Ising model on the Lieb lattice, with J₁, J₂ and J₃′

The infinite Lieb lattice consists of the integer points (x, y) with no odd coordinate (type A) or one (type B), with metric R² = x² + y². Each site has a spin σ = ±1, and H = Σ J σᵢσⱼ, counting each pair once, with couplings labelled by symmetry class.

class | R² | example | pairs per site
1 | 1 | (0,0) to (1,0), A–B | 4/3
2 | 2 | (1,0) to (0,1), B–B | 4/3
3′ | 4 | (−1,0) to (1,0), B–B, a site at its midpoint | 2/3

Bound the ground-state energy per site, E₀, for (J₁, J₂, J₃′) = (12, 4, 13), (3, 2, 2) and (−6, 5, 2).

With spatial averages C = ⟨σᵢσⱼ⟩, the energy per site is E = (4/3)J₁C₁ + (4/3)J₂C₂ + (2/3)J₃′C₃′. An inequality that holds in every state of a small cluster can be averaged over all the cluster's symmetry images. That makes it a linear constraint on these moments in any configuration, periodic or not. Below, a, b, c, … are the values on a cluster's sites, in order, and brackets give the classes of their pairs. Each step adds a constraint that the last optimum violates, and minimizes E again. The steps were picked from a wider search, with the final certificate known.

For (12, 4, 13), E = 16C₁ + (16/3)C₂ + (26/3)C₃′. Term by term, E ≥ −30 at the moments (C₁, C₂, C₃′) = (−1, −1, −1).
On the straight row a (−1,0), b (0,0), c (1,0) [ab, bc in class 1; ac in 3′], ⟨(a+b+c)²⟩ = 3 + 4C₁ + 2C₃′ ≥ 1, as the sum is odd, so L₁ = 1 + 2C₁ + C₃′ ≥ 0. It was −2 at the last optimum; now linear programming gives E ≥ −14 at (0, −1, −1).
On the right triangle a (−1,0), b (1,0), c (0,1) [ac, bc in 2; ab in 3′], (a+b+c)² ≥ 1 gives L₂ = 1 + 2C₂ + C₃′ ≥ 0. It was −2; now E ≥ −38/3 at (−1, −1, 1).
On (0,0), (1,0), (0,1) [ab, ac in 1; bc in 2], (a+b+c)² ≥ 1 gives L₃ = 1 + 2C₁ + C₂ ≥ 0. It was −2; now E ≥ −10 at (−1/3, −1/3, −1/3).
On the centred square a (0,−1), b (−1,0), c (0,0), d (1,0), e (0,1) [ac, bc, cd, ce in 1; ab, ad, be, de in 2; ae, bd in 3′], ⟨(a+b+c+d+e)²⟩ = 5 + 8C₁ + 8C₂ + 4C₃′ ≥ 1, so L₄ = 1 + 2C₁ + 2C₂ + C₃′ ≥ 0. It was −2/3; now E ≥ −26/3 at (0, 0, −1).
The certificate is E + 26/3 = (16/3)L₁ + (8/3)L₄ + (2/3)(1 + C₃′), in which no term is negative. From above, a search of periodic cells suggests σ = −1 only where x + y ≡ 0, 1 mod 4 (6-site √2×√2 cell). Per cell 4 of 8, 4 of 8 and 4 of 4 pairs are antiparallel, which matches the optimum, so E₀ = −26/3.
Relative to the ordering energy (a uniformly random configuration’s energy minus this one’s), 26/3, the gap went 246%, 62%, 46%, 15%, 0, and dropping one constraint reopens it to 123% (L₁) or 15% (L₄). In this structure (0,2) and (0,0) and their periodic copies can each change at no cost, and no two share a term, so the residual entropy is at least (1/3) ln 2 per site.

For (3, 2, 2), E = 4C₁ + (8/3)C₂ + (4/3)C₃′. With L₁ to L₄, E ≥ −2 at (−1/2, 0, 0).
The certificate is E + 2 = (1/3)L₁ + (2/3)L₃ + L₄. Take σ = −1 only at (1,0), (0,1), (0,3), with periods (2,2), (2,−2) (6-site √2×√2 cell). Per cell 6 of 8, 4 of 8 and 2 of 4 pairs are antiparallel, which matches the optimum, so E₀ = −2.
Relative to the ordering energy, 2, dropping one constraint reopens the gap to 33% (L₁), 33% (L₃) or 33% (L₄). For general couplings the multipliers are (J₁ − 2J₂ + J₃′)/3 on L₁, (2J₁ − 2J₃′)/3 on L₃ and (2J₂ + J₃′ − J₁)/3 on L₄. Varying J₃′ alone, the proof holds for 1 ≤ J₃′ ≤ 3. Below 1 the structure is beaten by σ = −1 only where y ≡ 1 mod 2 (3-site cell), with moments (0, −1, 1). Above 3 it is beaten by σ = −1 only where x + y ≡ 0, 1 mod 4 (6-site √2×√2 cell), with moments (0, 0, −1).

For (−6, 5, 2), E = −8C₁ + (20/3)C₂ + (4/3)C₃′. With L₁ to L₄, E ≥ −40/3 at (1, −1, 1).
On the sites of L₃, (b+c−a)² ≥ 1 gives L₅ = 1 − 2C₁ + C₂ ≥ 0. It was −2; now E ≥ −16/3 at (1/2, 0, −1).
The certificate is E + 16/3 = (4/3)L₂ + 4L₅. Take σ = −1 only where y ≡ 1 mod 2 (3-site cell). Per cell 2 of 4, 4 of 4 and 0 of 2 pairs are antiparallel, and the moments are (0, −1, 1), so E₀ = −16/3.
Relative to the ordering energy, 16/3, the gap went 150%, 0, and dropping one constraint reopens it to 17% (L₂) or 150% (L₅). In this structure (0,0) and its periodic copies can each change at no cost, and no two share a term, so the residual entropy is at least (1/3) ln 2 per site.

The searches whose results were kept took 0.2 s.